The transverse-field Ising model on a gyroelongated square pyramid, at Γ = 4

With Pauli matrices on 9 sites, H = C − Γ Σ Xᵢ and C = Σ J ZᵢZⱼ over 20 bonds:
J = 1 on the path 1–2–…–8, 1–4, 1–5, 1–6, 1–9, 2–6, 2–7, 2–9, 3–7, 3–8, 3–9, 4–8, 4–9, 5–8
Bound the lowest energy E₀.

Bounds are rounded outwards (lower ones down, upper ones up), and the values g(b) are rounded down before they are summed. Errors come from the printed bounds.

C is least, −8, in 8 configurations, such as {1,3,5,7} down, which frustrates 1–5, 2–6, 2–9, 3–7, 4–8, 4–9. So −8 − 9×4 = −44 ≤ E₀ ≤ −36, the energy with every X = 1. Give each site half of its bonds' energy, of size at most ½Σ|J|. Xᵢ anticommutes with that, so E₀ ≥ −5×√(4² + 2²) − 4×√(4² + 2.5²) ≥ −41.229. That ignores frustration. Sharing out only 0.8C, and bounding the rest by C's minimum, E₀ ≥ −0.2×8 − 5×√(4² + 1.6²) − 4×√(4² + 2²) ≥ −41.030.

No off-diagonal element is positive, so E₀ ≥ min Hψ/ψ over configurations, for any ψ > 0 (Barta). Take ψ = r^(C/2) with r = 0.899. If flipping site i raises C by 2bᵢ, then Hψ/ψ = Σ g(bᵢ) with g(b) = −b/2 − 4×0.899ᵇ, which is at least −4.849 at b = 5, −4.613 at 4, −4.407 at 3, −4.233 at 2, −4.096 at 1, −4 at 0, −3.95 at −1, −3.95 at −2, −4.006 at −3, −4.124 at −4, −4.312 at −5. The worst configuration at each value of C:
C | configurations | down spins of the worst | Hψ/ψ
−8 | 8 | {1,3,5,7} | 2g(3) + 4g(2) + 2g(1) + g(0) ≥ −37.938
−6 | 40 | {1,2,3,5,7} | g(4) + 3g(2) + 3g(1) + g(0) + g(−1) ≥ −37.55
−4 | 110 | {1…5,7} | 3g(4) + 2g(0) + 4g(−1) ≥ −37.639
−2 | 96 | {1,5,7} | g(4) + g(3) + 2g(2) + g(0) + 2g(−1) + g(−2) + g(−3) ≥ −37.342
0 | 48 | {1,3} | 2g(5) + g(0) + 2g(−1) + 4g(−2) ≥ −37.398
2 | 80 | {2,5} | g(5) + g(4) + g(0) + g(−1) + 3g(−2) + 2g(−3) ≥ −37.274
4 | 70 | {5,7} | 2g(4) + 2g(0) + 4g(−3) + g(−4) ≥ −37.374
6 | 32 | {1,5} | g(3) + g(2) + g(0) + g(−1) + 2g(−2) + g(−3) + g(−4) + g(−5) ≥ −36.932
8 | 8 | {5,6} | 2g(2) + g(−1) + 2g(−2) + 2g(−3) + g(−4) + g(−5) ≥ −36.764
10 | 8 | {1} | g(5) + 3g(−2) + 2g(−3) + 2g(−4) + g(−5) ≥ −37.271
12 | 10 | {5} | g(4) + 2g(−2) + 2g(−3) + 2g(−4) + 2g(−5) ≥ −37.397
20 | 2 | {} | 5g(−4) + 4g(−5) ≥ −37.868
So Barta's bound is E₀ ≥ −37.938.

The eigenvector certifies −37.04198 ≤ E₀ ≤ −37.04197. It has mean X ≈ 0.98, and weight ≈ 0.037 on the 8 minima of C. Optimized Barta and Rayleigh bounds, with sizes counted after symmetry, and errors from that upper end relative to the 1.04197 that it gains below −36:
  log ψ ∝ C (1 parameter): −37.925 (85%) and −37.0353 (0.64%)
  a weight per bond (4 parameters): −37.673 (61%) and −37.0361 (0.56%)
  + ZᵢZⱼ at distance 2 (8 parameters): −37.101 (5.7%) and −37.04191 (<0.01%)
  + any function of each bᵢ (15 parameters): −37.053 (1.1%) and −37.04197 (<0.01%)
Minimizing ⟨H⟩ subject only to ⟨O†O⟩ ≥ 0 needs no enumeration. It gives −37.062 (1.9%; 27 moments) with O spanned by 1 and single Paulis, −37.062 (1.9%; 66 moments) with bond ZZ too and −37.04225 (0.027%; 426 moments, 0.8 s) with all bond strings.

The two simple lower bounds at other fields, each retuned, with wC shared out among the sites and the rest bounded by C's minimum:
Γ | w | anticommutation ≥ | r | Barta ≥ | E₀ ≤
0.25 | 0.05 | −10.07 | 0.57 | −8.96 | −8.39
1 | 0.2 | −16.26 | 0.746 | −13.55 | −11.95
3 | 0.6 | −32.78 | 0.8734 | −29.40 | −28.32
10 | 1 | −92.23 | 0.9542 | −90.88 | −90.46